Where Temple's bound loses for ¹Ag, ³B₃u and ¹B₃u in He₂H₂⁴⁺ (60° rhombus, R = 1.5 bohr)

Two electrons move in the continuum around fixed nuclei: He(1), H(1), He(2) and H(2) go round a rhombus of side R, whose angle at He(1) is 60°, where R = 1.5. In atomic units Ĥ = h₁ + h₂ + 1/r₁₂, with h = −∇²/2 − 2/r_He(1) − 1/r_H(1) − 2/r_He(2) − 1/r_H(2). Energies omit the nuclear repulsion, 1/1.5 + 4·2/1.5 + 4/2.598 ≈ 7.540. The point group is D2h, with He(1) at (1.30, 0, 0), H(1) at (0, 0.75, 0), He(2) at (−1.30, 0, 0) and H(2) at (0, −0.75, 0). In each of the sectors ¹Ag (totally symmetric), ³B₃u (transforming like x) and ¹B₃u, the levels are E₀ ≤ E₁ ≤ …, with each multiplet counted once. How is a trial function's residual spread over kinetic energy, and what does weighting it gain?

Bounds are rounded outwards (lower ones and ρ down, upper ones up), and gaps and percentages come from the printed numbers. Gaps, w and w·m are rounded up, and shares of ‖r‖² down.

Certified lower bounds on the levels of h include −4.458 (1ag), −4.030 (1b₃u), −2.906 (2ag) and −1.689 (2b₃u). Their sums bound the levels of Ĥ, as the repulsion is positive. Bazley's projection, 1/r₁₂ ≥ (Q r₁₂ Q)⁻¹ with Q spanned by the pairs of 36 orbitals, restores part of it:

sector | some low configurations without repulsion | Bazley's E₀ ≥ | Bazley's E₁ ≥
¹Ag | (1ag)² −8.916, (1b₃u)² −8.060, 1ag 2ag −7.364 | −8.220 | −7.297
³B₃u | 1ag 1b₃u −8.488, 1b₃u 2ag −6.936, 1ag 2b₃u −6.147 | −8.013 | −6.399
¹B₃u | 1ag 1b₃u −8.488, 1b₃u 2ag −6.936, 1ag 2b₃u −6.147 | −7.523 | −6.138

For a normalized ψ of K symmetrized correlated Gaussians, λ = ⟨Ĥ⟩ is an upper bound and r = (Ĥ − λ)ψ is the residual. If λ < ρ ≤ E₁, then (Ĥ − E₀)(Ĥ − ρ) ≥ 0, which gives Temple's E₀ ≥ λ − ‖r‖²/(ρ − λ). Even with half its kinetic energy, h is certified to stay above −7. So with T the electrons' kinetic energy and any s > 0, Ĥ + c ≥ (T + s)/2 for c = 14 + s/2. Dividing the product by Ĥ + c discounts the residual's short wavelengths, and gives the weighted bound E₀ ≥ λ − μ(ρ + c)/(ρ − λ) for a certified μ ≥ 2⟨r|(T + s)⁻¹|r⟩. Both norms are rounded up far enough to cover the rounding of λ.

Both norms come from m(t) = ⟨r|exp(−tT)|r⟩, in which kinetic energies above about 1/t are damped: ‖r‖² = m(0), and μ must be at least 2∫exp(−st)m(t)dt over t > 0. That integrand is convex, so trapezoids overestimate it, and any μ ≥ Σ w·m will do. The weight w is exp(−st) times the lengths of the intervals beside t, with 2/s for the unbounded one. Each sector's first table has m for several bases, and that sum for the largest, all rounded up. Its second compares some smaller bases' gaps with their error, estimated by the height δ of their λ above the best one.

¹Ag has ρ = −7.297, s = 2 and c = 15:

t | m, K = 16 | m, K = 64 | m, K = 256 | w | w·m
0 | 1.64 | 0.334 | 0.0654 | 1.00×10⁻⁶ | 6.54×10⁻⁸
1×10⁻⁶ | not computed | not computed | 0.00656 | 5.00×10⁻⁶ | 3.28×10⁻⁸
5×10⁻⁶ | not computed | not computed | 0.00185 | 1.90×10⁻⁵ | 3.52×10⁻⁸
2×10⁻⁵ | not computed | 0.0591 | 0.000647 | 9.50×10⁻⁵ | 6.15×10⁻⁸
0.0001 | not computed | 0.0230 | 0.000226 | 0.000480 | 1.09×10⁻⁷
0.0005 | 0.307 | 0.00743 | 8.01×10⁻⁵ | 0.00190 | 1.53×10⁻⁷
0.002 | 0.137 | 0.00261 | 3.14×10⁻⁵ | 0.00947 | 2.98×10⁻⁷
0.01 | 0.0481 | 0.000787 | 9.76×10⁻⁶ | 0.0471 | 4.60×10⁻⁷
0.05 | 0.0132 | 0.000158 | 1.96×10⁻⁶ | 0.172 | 3.38×10⁻⁷
0.2 | 0.00265 | 1.91×10⁻⁵ | 2.49×10⁻⁷ | 0.637 | 1.59×10⁻⁷
1 | 0.000163 | 7.64×10⁻⁷ | 8.81×10⁻⁹ | 0.244 | 2.15×10⁻⁹

The sum is at most 1.72×10⁻⁶. With μ = 1.72×10⁻⁶ and λ = −8.1958124 the gap is 1.72×10⁻⁶·7.703/0.8988124 ≤ 0.0000148, against Temple's 0.0654/0.8988124 ≤ 0.0728. So E₀ ∈ [−8.1958272, −8.1958124].

K | λ | δ | ‖r‖² | μ | Temple gap/δ | weighted gap/δ
1 | −7.757 | 0.439 | 6.38 | 0.667 | 32 | 25
2 | −8.032 | 0.164 | 7.05 | 0.293 | 58 | 19
4 | −8.123 | 0.0728 | 5.32 | 0.138 | 88 | 18
8 | −8.178 | 0.0178 | 3.32 | 0.0382 | 212 | 19
16 | −8.1920 | 0.00381 | 1.64 | 0.00898 | 481 | 20

³B₃u has ρ = −6.399, s = 2 and c = 15:

t | m, K = 16 | m, K = 64 | m, K = 256 | w | w·m
0 | 1.60 | 0.318 | 0.0582 | 1.00×10⁻⁶ | 5.82×10⁻⁸
1×10⁻⁶ | not computed | not computed | 0.00232 | 5.00×10⁻⁶ | 1.16×10⁻⁸
5×10⁻⁶ | not computed | not computed | 0.000499 | 1.90×10⁻⁵ | 9.49×10⁻⁹
2×10⁻⁵ | not computed | 0.0268 | 0.000186 | 9.50×10⁻⁵ | 1.77×10⁻⁸
0.0001 | 0.492 | 0.00860 | 7.08×10⁻⁵ | 0.000480 | 3.40×10⁻⁸
0.0005 | 0.186 | 0.00232 | 2.76×10⁻⁵ | 0.00190 | 5.25×10⁻⁸
0.002 | 0.0791 | 0.000838 | 1.24×10⁻⁵ | 0.00947 | 1.18×10⁻⁷
0.01 | 0.0221 | 0.000245 | 4.46×10⁻⁶ | 0.0471 | 2.11×10⁻⁷
0.05 | 0.00385 | 4.93×10⁻⁵ | 8.47×10⁻⁷ | 0.172 | 1.46×10⁻⁷
0.2 | 0.000536 | 7.45×10⁻⁶ | 9.01×10⁻⁸ | 0.637 | 5.74×10⁻⁸
1 | 4.74×10⁻⁵ | 4.36×10⁻⁷ | 4.55×10⁻⁹ | 0.244 | 1.12×10⁻⁹

The sum is at most 7.18×10⁻⁷. With μ = 7.18×10⁻⁷ and λ = −8.00464955 the gap is 7.18×10⁻⁷·8.601/1.60564955 ≤ 0.00000385, against Temple's 0.0582/1.60564955 ≤ 0.0363. So E₀ ∈ [−8.00465340, −8.00464955].

K | λ | δ | ‖r‖² | μ | Temple gap/δ | weighted gap/δ
2 | −7.886 | 0.119 | 8.27 | 0.231 | 47 | 11
4 | −7.962 | 0.0426 | 5.56 | 0.0840 | 84 | 11
16 | −8.0031 | 0.00155 | 1.60 | 0.00357 | 644 | 12
32 | −8.00446 | 0.000190 | 0.665 | 0.000489 | 2180 | 14
64 | −8.004632 | 1.76×10⁻⁵ | 0.318 | 5.04×10⁻⁵ | 11253 | 15

¹B₃u has ρ = −6.138, s = 2 and c = 15:

t | m, K = 16 | m, K = 64 | m, K = 256 | w | w·m
0 | 1.76 | 0.237 | 0.0616 | 1.00×10⁻⁶ | 6.16×10⁻⁸
1×10⁻⁶ | not computed | not computed | 0.00519 | 5.00×10⁻⁶ | 2.60×10⁻⁸
5×10⁻⁶ | not computed | not computed | 0.00132 | 1.90×10⁻⁵ | 2.51×10⁻⁸
2×10⁻⁵ | not computed | 0.0519 | 0.000536 | 9.50×10⁻⁵ | 5.10×10⁻⁸
0.0001 | not computed | 0.0248 | 0.000221 | 0.000480 | 1.07×10⁻⁷
0.0005 | 0.340 | 0.00773 | 8.74×10⁻⁵ | 0.00190 | 1.67×10⁻⁷
0.002 | 0.155 | 0.00254 | 3.53×10⁻⁵ | 0.00947 | 3.35×10⁻⁷
0.01 | 0.0461 | 0.000693 | 9.98×10⁻⁶ | 0.0471 | 4.71×10⁻⁷
0.05 | 0.00912 | 0.000150 | 1.79×10⁻⁶ | 0.172 | 3.08×10⁻⁷
0.2 | 0.00140 | 1.98×10⁻⁵ | 1.85×10⁻⁷ | 0.637 | 1.18×10⁻⁷
1 | 8.46×10⁻⁵ | 1.13×10⁻⁶ | 7.84×10⁻⁹ | 0.244 | 1.92×10⁻⁹

The sum is at most 1.68×10⁻⁶. With μ = 1.68×10⁻⁶ and λ = −7.4555151 the gap is 1.68×10⁻⁶·8.862/1.3175151 ≤ 0.0000114, against Temple's 0.0616/1.3175151 ≤ 0.0468. So E₀ ∈ [−7.4555265, −7.4555151].

K | λ | δ | ‖r‖² | μ | Temple gap/δ | weighted gap/δ
4 | −7.403 | 0.0525 | 4.93 | 0.103 | 74 | 14
8 | −7.439 | 0.0165 | 3.04 | 0.0337 | 142 | 14
16 | −7.4524 | 0.00312 | 1.76 | 0.00766 | 429 | 17
32 | −7.45495 | 0.000565 | 1.04 | 0.00143 | 1398 | 17
64 | −7.455465 | 5.01×10⁻⁵ | 0.237 | 0.000132 | 3591 | 18

At most 2.72 m(t) of ‖r‖² can lie at kinetic energies T < 1/t, so the rest lies higher. That share is shown for the largest basis, using a lower bound on its ‖r‖². The table also gives the factors by which the error and the two norms fall as K grows, and the enclosure's width relative to the ionization energy (the ion's ground energy, from a separate trial function, less this level's upper bound: −4.455 + 8.195 = 3.740 for ¹Ag, −4.455 + 8.004 = 3.549 for ³B₃u, −4.455 + 7.455 = 3.000 for ¹B₃u).

sector | share of ‖r‖² | K | δ falls by | μ by | ‖r‖² by | width | seconds for the largest basis
¹Ag | 1 − 2.72·0.00656/0.0651 ≥ 72% at T > 1000000 | 4 → 16 | 19 | 15 | 3.2 | 0.00040% | 95
³B₃u | 1 − 2.72·0.00232/0.0579 ≥ 89% at T > 1000000 | 16 → 64 | 88 | 71 | 5.0 | 0.00011% | 93
¹B₃u | 1 − 2.72·0.00519/0.0613 ≥ 76% at T > 1000000 | 16 → 64 | 62 | 58 | 7.4 | 0.00038% | 91